Temple's inequality by Wick ordering in two dimensions

(a) A particle in two dimensions has H = −∇² + V with V = x⁴ − x³y/5 + 2y⁴ + y² (ħ²/2m = 1). E₀ is its lowest energy. Enclose E₀ from the mean and variance of H in a Gaussian.
(b) As in (a), with V = x⁴ − x³y/5 + 2y⁴ + 4y².

Bounds are rounded outwards (lower ones down, upper ones up), and energy variances are rounded up. Gaps and percentages come from the rounded numbers as printed.

(a) The ground state is unchanged by every reversal of coordinates that keeps V; let E₁ be the next such level. With V₀ = 9x²/4 + 9y²/4,
  V − V₀ = (x² − xy/10 − y²/4 − 9/8)² + (31/16)(−2xy/155 + y² − 29/62)² + (759/1550)(xy − 35/138)² − 475/276
V₀'s first such excited state is the one that grows as x² times its Gaussian, at 3/2 + 3/2 + 3 + 3 = 9, so E₁ ≥ 9 − 475/276 > 36/5 = ρ. If E₁ ≥ ρ, then (H − E₀)(H − ρ) ≥ 0, so a state of mean energy η < ρ and variance σ² gives Temple's bounds η − σ²/(ρ − η) ≤ E₀ ≤ η.

If a Gaussian φ² gives x the variance α, the Wick powers :x²: = x² − α, :x³: = x³ − 3αx and :x⁴: = x⁴ − 6αx² + 3α² are orthogonal, with ⟨(:xⁿ:)²⟩ = n!αⁿ. Mixed powers are their products. In them, the constant term of Hφ/φ is η and the rest gives σ².

Take φ = e^(−x² − y²), with variances (1/4, 1/4). Then
  Hφ/φ = x⁴ − x³y/5 + 2y⁴ − 4x² − 3y² + 4
    = :x⁴: − (1/5):x³y: + 2:y⁴: − (5/2):x²: − (3/20):xy: + 45/16
  σ² = (3/32) + (1/5)²(3/128) + 2²(3/32) + (5/2)²(1/8) + (3/20)²(1/16) ≤ 1.26
with 62% of that from :x²:. So η = 45/16 and E₀ ≥ 45/16 − 1.26/(36/5 − 45/16) = 7879/3120 > 2.525.

Take φ = e^(−3x²/4 − y²), with variances (1/3, 1/4). Then
  Hφ/φ = x⁴ − x³y/5 + 2y⁴ − 9x²/4 − 3y² + 7/2
    = :x⁴: − (1/5):x³y: + 2:y⁴: − (1/4):x²: − (1/5):xy: + 65/24
  σ² = (8/27) + (1/5)²(1/18) + 2²(3/32) + (1/4)²(2/9) + (1/5)²(1/12) ≤ 0.691
with 54% of that from :y⁴:. So η = 65/24 and E₀ ≥ 65/24 − 0.691/(36/5 − 65/24) > 2.554.

So 2.554 ≤ E₀ ≤ 2.709, a gap of 5.8% of the zero-point energy. Numerically (uncertified) E₀ ≈ 2.6673. On the same scale the lower bounds 2.525 and 2.554 miss it by 5.3% and 4.2%, and the upper bounds 2.813 and 2.709 by 5.5% and 1.6%.

(b) With V₀ = 4x² + 4y²,
  V − V₀ = (x² − xy/10 − y²/4 − 2)² + (31/16)(−2xy/155 + y² − 8/31)² + (759/1550)(xy − 320/759)² − 3200/759
V₀'s first such excited state is the one that grows as x² times its Gaussian, at 2 + 2 + 4 + 4 = 12, so E₁ ≥ 12 − 3200/759 > 77/10 = ρ.

Take φ = e^(−x² − 3y²/2), with variances (1/4, 1/6). Then
  Hφ/φ = x⁴ − x³y/5 + 2y⁴ − 4x² − 5y² + 5
    = :x⁴: − (1/5):x³y: + 2:y⁴: − (5/2):x²: − (3/20):xy: − 3:y²: + 169/48
  σ² = (3/32) + (1/5)²(1/64) + 2²(1/54) + (5/2)²(1/8) + (3/20)²(1/24) + 3²(1/18) ≤ 1.46
with 54% of that from :x²:. So η = 169/48 and E₀ ≥ 169/48 − 1.46/(77/10 − 169/48) > 3.171.

Take φ = e^(−3x²/4 − 5y²/4), with variances (1/3, 1/5). Then
  Hφ/φ = x⁴ − x³y/5 + 2y⁴ − 9x²/4 − 9y²/4 + 4
    = :x⁴: − (1/5):x³y: + 2:y⁴: − (1/4):x²: − (1/5):xy: + (3/20):y²: + 253/75
  σ² = (8/27) + (1/5)²(2/45) + 2²(24/625) + (1/4)²(2/9) + (1/5)²(1/15) + (3/20)²(2/25) ≤ 0.471
with 63% of that from :x⁴:. So η = 253/75 and E₀ ≥ 253/75 − 0.471/(77/10 − 253/75) > 3.264.

So 3.264 ≤ E₀ ≤ 3.374, a gap of 3.3% of the zero-point energy. Numerically (uncertified) E₀ ≈ 3.3437. On the same scale the lower bounds 3.171 and 3.264 miss it by 5.2% and 2.4%, and the upper bounds 3.521 and 3.374 by 5.3% and 0.91%.